Building Bazley's bound for ¹A₁, ³A₁ and ³E in BH₃⁶⁺ (regular tetrahedron, R = 2 bohr)

Two electrons move in the continuum around fixed nuclei: B, H(1), H(2) and H(3) form a regular tetrahedron of edge R, where R = 2. In atomic units Ĥ = h₁ + h₂ + 1/r₁₂, with h = −∇²/2 − 5/r_B − 1/r_H(1) − 1/r_H(2) − 1/r_H(3). Energies omit the nuclear repulsion, 3·1/2 + 3·5/2 = 9. The point group is C3v, with B at (0, 0, 0.61), H(1) at (1.15, 0, −1.02), H(2) at (−0.58, 1.00, −1.02) and H(3) at (−0.58, −1.00, −1.02). In each of the sectors ¹A₁ (totally symmetric), ³A₁ and ³E (transforming like x), the levels are E₀ ≤ E₁ ≤ …, with each multiplet counted once. Which configurations carry the lower bound on E₀?

Bounds are rounded outwards (lower ones down, upper ones up). Gaps and percentages come from the printed numbers.

The states of h below −2.62 are counted by the eigenvalues above 1 of its Birman–Schwinger kernel. Expanding that in 1540 Sturmians, with a bound on the rest, shows that eigenvalue number 12 is at most 0.962, so there are only 11: 5×a₁ + 3×e. Gaussian orbitals |i⟩ approximate those, and 2×e + 3×a₁ more, marked °, allow for correlation. Bounds on their residuals prove h ≥ Σ eᵢ|i⟩⟨i| − 2.62(1 − P), where P projects on all 18. These are the main ones used below, with their radius about the centre of charge, their mean inverse distance from each kind of centre (which shows where they sit) and their e:

orbital | √⟨r²⟩ | ⟨1/r_B⟩ | ⟨1/r_H(1)⟩ | e
1a₁ | 0.700 | 5.00 | 0.50 | −14.002
2a₁ | 1.04 | 1.12 | 0.71 | −5.124
1e | 1.19 | 1.23 | 0.53 | −4.634
3a₁ | 1.53 | 1.29 | 0.41 | −4.320
4a₁ | 1.6 | 0.80 | 0.76 | −3.509
2e | 1.7 | 0.66 | 0.77 | −3.339
3e | 1.9 | 0.61 | 0.51 | −2.746
5a₁ | 2.1 | 0.62 | 0.50 | −2.726
4e° | 1.3 | 1.35 | 0.51 | −2.250
6a₁° | 1.4 | 2.35 | 0.51 | −1.634
5e° | 1.2 | 2.23 | 0.53 | −0.854
8a₁° | 1.3 | 3.84 | 0.55 | −0.556

Without repulsion a configuration has its bare energy, the sum of its e. A state with an electron outside P is only known to lie above −14.002 − 2.62 = −16.622, a ceiling on every bound from these orbitals. Bazley's projection restores part of the repulsion: by Cauchy–Schwarz, 1/r₁₂ is at least the operator that is (Q r₁₂ Q)⁻¹ on a set Q of configurations and 0 elsewhere, so that replacement lowers every level. A bound is set either by an eigenvalue of the matrix inside Q or by something left outside. Q starts from the lowest configuration. Each later step adds the lowest one outside if that holds the bound down, and otherwise the one that gains most at that step. The first few give a certificate: with their bare energies D on a diagonal and a rounded matrix M ≥ Q r₁₂ Q, completing squares in D + M⁻¹ − x leaves as many negative ones as there are eigenvalues below x. That is done with the exact M⁻¹ and shown rounded, without terms under 0.0005, and rounding M and x can leave it a little below the table's row for the same configurations. The conclusions use each table's last row, and not these short certificates.

¹A₁ has 8·9/2 (a₁⊗a₁) + 5·6/2 (e⊗e) = 51 configurations. From above, 128 correlated Gaussians give −25.0347, which leaves 2.9693 to recover from bare (1a₁)².

added to Q | its bare energy | bound set by | E₀ ≥ | recovered
(1a₁)² | −14.002 − 14.002 = −28.004 | Q's matrix | −25.720 | 76.9%
1a₁ 8a₁° | −14.002 − 0.556 = −14.558 | Q's matrix | −25.666 | 78.7%
1a₁ 3a₁ | −14.002 − 4.320 = −18.322 | Q's matrix | −25.612 | 80.6%
1a₁ 6a₁° | −14.002 − 1.634 = −15.636 | Q's matrix | −25.550 | 82.6%
1a₁ 2a₁ | −14.002 − 5.124 = −19.126 | Q's matrix | −25.520 | 83.7%
1a₁ 4a₁ | −14.002 − 3.509 = −17.511 | Q's matrix | −25.483 | 84.9%
1a₁ 5a₁ | −14.002 − 2.726 = −16.728 | Q's matrix | −25.458 | 85.7%
all 51 |  | Q's matrix | −25.338 | 89.8%

For the first three, with x = −25.621:

rows of M | rows of M⁻¹, to four decimals | diagonal of D + M⁻¹ − x
0.439  −0.104  −0.095 | 2.3978  0.2843  0.2427 | 0.0148
−0.104  0.994  −0.137 | 0.2843  1.0573  0.1564 | 12.1203
−0.095  −0.137  1.099 | 0.2427  0.1564  0.9504 | 8.2494

The quadratic form is about 12.120(v₂ + 0.023v₁ + 0.013v₃)² + 8.247(v₃ + 0.029v₁)² + 0.0012v₁². Outside Q nothing is below 1a₁ 2a₁ at −19.126, so E₀ ≥ −25.621, against the table's −25.612.

³A₁ has 8·7/2 (a₁⊗a₁) + 5·4/2 (e⊗e) = 38 configurations. From above, 128 correlated Gaussians give −18.2399, which leaves 0.8861 to recover from bare 1a₁ 2a₁.

added to Q | its bare energy | bound set by | E₀ ≥ | recovered
1a₁ 2a₁ | −14.002 − 5.124 = −19.126 | Q's matrix | −18.334 | 89.4%
1a₁ 4a₁ | −14.002 − 3.509 = −17.511 | 1a₁ 3a₁ | −18.322 | 90.7%
1a₁ 3a₁ | −14.002 − 4.320 = −18.322 | Q's matrix | −18.300 | 93.2%
1a₁ 8a₁° | −14.002 − 0.556 = −14.558 | Q's matrix | −18.286 | 94.8%
1a₁ 5a₁ | −14.002 − 2.726 = −16.728 | Q's matrix | −18.276 | 95.9%
1e 5e° | −4.634 − 0.854 = −5.488 | Q's matrix | −18.272 | 96.4%
2a₁ 3a₁ | −5.124 − 4.320 = −9.444 | Q's matrix | −18.270 | 96.6%
all 38 |  | Q's matrix | −18.250 | 98.9%

For the first three, with x = −18.301:

rows of M | rows of M⁻¹, to four decimals | diagonal of D + M⁻¹ − x
1.262  −0.405  −0.084 | 0.8558  0.1834  0.0679 | 0.0308
−0.405  1.900  −0.028 | 0.1834  0.5658  0.0275 | 1.3558
−0.084  −0.028  1.135 | 0.0679  0.0275  0.8868 | 0.8658

The quadratic form is about 1.356(v₂ + 0.135v₁ + 0.020v₃)² + 0.865(v₃ + 0.074v₁)² + 0.0012v₁². Outside Q nothing is below 1a₁ 5a₁ at −16.728, so E₀ ≥ −18.301, against the table's −18.300.

³E has 8·5 (a₁⊗e) + 5·4/2 (e⊗e) = 50 configurations. From above, 128 correlated Gaussians give −17.6124, which leaves 1.0236 to recover from bare 1a₁ 1e.

added to Q | its bare energy | bound set by | E₀ ≥ | recovered
1a₁ 1e | −14.002 − 4.634 = −18.636 | Q's matrix | −17.726 | 88.9%
1a₁ 4e° | −14.002 − 2.250 = −16.252 | Q's matrix | −17.695 | 91.9%
1a₁ 2e | −14.002 − 3.339 = −17.341 | Q's matrix | −17.683 | 93.1%
1a₁ 5e° | −14.002 − 0.854 = −14.856 | Q's matrix | −17.668 | 94.6%
1e 3a₁ | −4.634 − 4.320 = −8.954 | Q's matrix | −17.664 | 95.0%
3a₁ 4e° | −4.320 − 2.250 = −6.570 | Q's matrix | −17.661 | 95.3%
4e° 6a₁° | −2.250 − 1.634 = −3.884 | Q's matrix | −17.659 | 95.4%
all 50 |  | Q's matrix | −17.638 | 97.5%

For the first three, with x = −17.685:

rows of M | rows of M⁻¹, to four decimals | diagonal of D + M⁻¹ − x
1.100  −0.258  −0.274 | 0.9910  0.2129  0.1283 | 0.0400
−0.258  1.131  0.116 | 0.2129  0.9354  −0.0261 | 2.3684
−0.274  0.116  1.924 | 0.1283  −0.0261  0.5396 | 0.8836

The quadratic form is about 2.368(v₂ + 0.090v₁ − 0.011v₃)² + 0.883(v₃ + 0.148v₁)² + 0.0015v₁². Outside Q nothing is below 1a₁ 3e at −16.748, so E₀ ≥ −17.685, against the table's −17.683.

Taking out of the full Q every configuration with an orbital of one symmetry lowers the bounds by:

orbitals | ¹A₁ | ³A₁ | ³E
a₁ | 2.666 (to bare (1a₁)²) | 0.876 (to bare 1a₁ 2a₁) | 0.998 (to bare 1a₁ 1e)
e | 0.055 | 0.008 | 0.998 (to bare 1a₁ 1e)

The full bounds took 19 s. In the vector that attains each (uncertified), the slack comes from the projected repulsion and from replacing h by e. Those two parts reach from the unrounded bound up to that vector's own true energy, and so need not add up to the gap to the Gaussians' upper bound. That gap is also given relative to the ionization energy (the ion's ground energy, from a separate trial function, less this level's upper bound: −14.001 + 25.034 = 11.033 for ¹A₁, −14.001 + 18.239 = 4.238 for ³A₁, −14.001 + 17.612 = 3.611 for ³E).

sector | leading weights | true − projected repulsion | ⟨h₁ + h₂⟩ − bare | gap
¹A₁ | (1a₁)² 0.993, 1a₁ 8a₁° 0.0017, 1a₁ 3a₁ 0.0017 | 2.8946 − 2.5880 = 0.3066 | 0.0206 | 0.3033 (2.7%)
³A₁ | 1a₁ 2a₁ 0.962, 1a₁ 4a₁ 0.027, 1a₁ 3a₁ 0.0058 | 0.8211 − 0.8133 = 0.0078 | 0.0092 | 0.0101 (0.24%)
³E | 1a₁ 1e 0.950, 1a₁ 2e 0.036, 1a₁ 4e° 0.010 | 0.9380 − 0.9159 = 0.0221 | 0.0303 | 0.0256 (0.71%)